Stability against breakup of t K⁺ d̄ p̄

Four point charges move in continuous three-dimensional space, with H = Σ pᵢ²/2mᵢ + Σᵢ<ⱼ qᵢqⱼ/rᵢⱼ and ħ = 1. Particles 1 to 4 are t, d̄, p̄, K⁺, with charges +1, −1, −1, +1 and masses 26.58, 17.75, 8.88, 4.672 in muon masses, so that energies are in muonic hartree. Only Coulomb forces act, and nothing decays. E is the bottom of the spectrum, at zero total momentum. Labels such as 12 name groups of particles. Is there a bound state, and by how much?

All bounds are rounded outwards (lower ones down, upper ones up). Percentages come from the printed numbers and, except the first trial function's, are rounded down.

By the HVZ theorem the continuum starts at the lowest breakup into two fragments. A trial energy proves binding only against lower bounds on those. A fragment with no attraction counts as 0, and a pair with attraction −g/r and ν = 1/mᵢ + 1/mⱼ has −g²/(2ν). Triples are bounded below by a verified local energy (Barta) or by their pairs. Upper bounds come from Gaussians or from their own breakups. Rounded outwards:
12 (t d̄): g = 1, ν = 1/26.58 + 1/17.75, energy [−5.32140, −5.32139]
13 (t p̄): g = 1, ν = 1/26.58 + 1/8.88, energy [−3.32813, −3.32812]
24 (d̄ K⁺): g = 1, ν = 1/17.75 + 1/4.672, energy [−1.84926, −1.84925]
34 (p̄ K⁺): g = 1, ν = 1/8.88 + 1/4.672, energy [−1.53068, −1.53067]
123 (t d̄ p̄): [−5.32964, −5.32139], not shown to be below its pair 12
124 (t d̄ K⁺): [−5.32772, −5.32139], not shown to be below its pair 12
134 (t p̄ K⁺): [−3.33360, −3.32812], not shown to be below its pair 13
234 (d̄ p̄ K⁺): [−1.87090, −1.85846], at least 0.49% below its pair 24

The breakups are:
fragments | their charges | energy
12 + 34 | 0, 0 | [−6.85208, −6.85206]
124 + 3 | +1, −1 | [−5.32772, −5.32139]
123 + 4 | −1, +1 | [−5.32964, −5.32139]
13 + 24 | 0, 0 | [−5.17739, −5.17737]
134 + 2 | +1, −1 | [−3.33360, −3.32812]
234 + 1 | −1, +1 | [−1.87090, −1.85846]
14 + 23 | +2, −2 | 0
The lowest is 12 + 34.

A first trial function is exp(−Σ aᵢⱼrᵢⱼ²), with a₁₂ = 32, a₁₃ = 0.084, a₂₄ = 0.026, a₃₄ = 2.6 and the rest zero. Its kinetic energy is (3/2)Σaν ≈ (3/2)(32 × 0.09396 + 0.084 × 0.1502 + 0.026 × 0.2704 + 2.6 × 0.3267) ≈ 5.81. Each ⟨1/r⟩ is √(8/(πΩ)), where Ω is the pair's resistance in a network of conductances aᵢⱼ: Ω₁₂ = 0.03123, Ω₁₃ = 9.114, Ω₁₄ = 9.315, Ω₂₃ = 9.131, Ω₂₄ = 9.331, Ω₃₄ = 0.3817. The potential energy is −9.030 − 0.5286 + 0.5229 + 0.5281 − 0.5224 − 2.583 ≈ −11.61. The total, about −5.80, is 15% short of −6.85208.

Sums of such Gaussians, with every aᵢⱼ locally optimized as a random search adds terms, under a growing cap on their widths, give in ball arithmetic the upper bounds U. Margins are relative, and rounded down.
Gaussians | U | margin below −6.85208 | seconds
1 | −5.799 | −15.4% | 0.06
3 | −6.626 | −3.30% | 0.2
8 | −6.825 | −0.396% | 0.6
20 | −6.84840 | −0.0538% | 1.5
60 | −6.85141 | −0.00978% | 3.1
200 | −6.85174 | −0.00497% | 11
With one Gaussian, this search didn't improve on the function above.

The best U stays 3.2×10⁻⁴ above the fragments' upper bound, with ⟨r₂₄⟩ = 18 in the last trial state. So no binding is found, though these bounds don't exclude it. A separate splitting of H into triples gives E ≥ −7.240, so the binding energy is at most 0.388.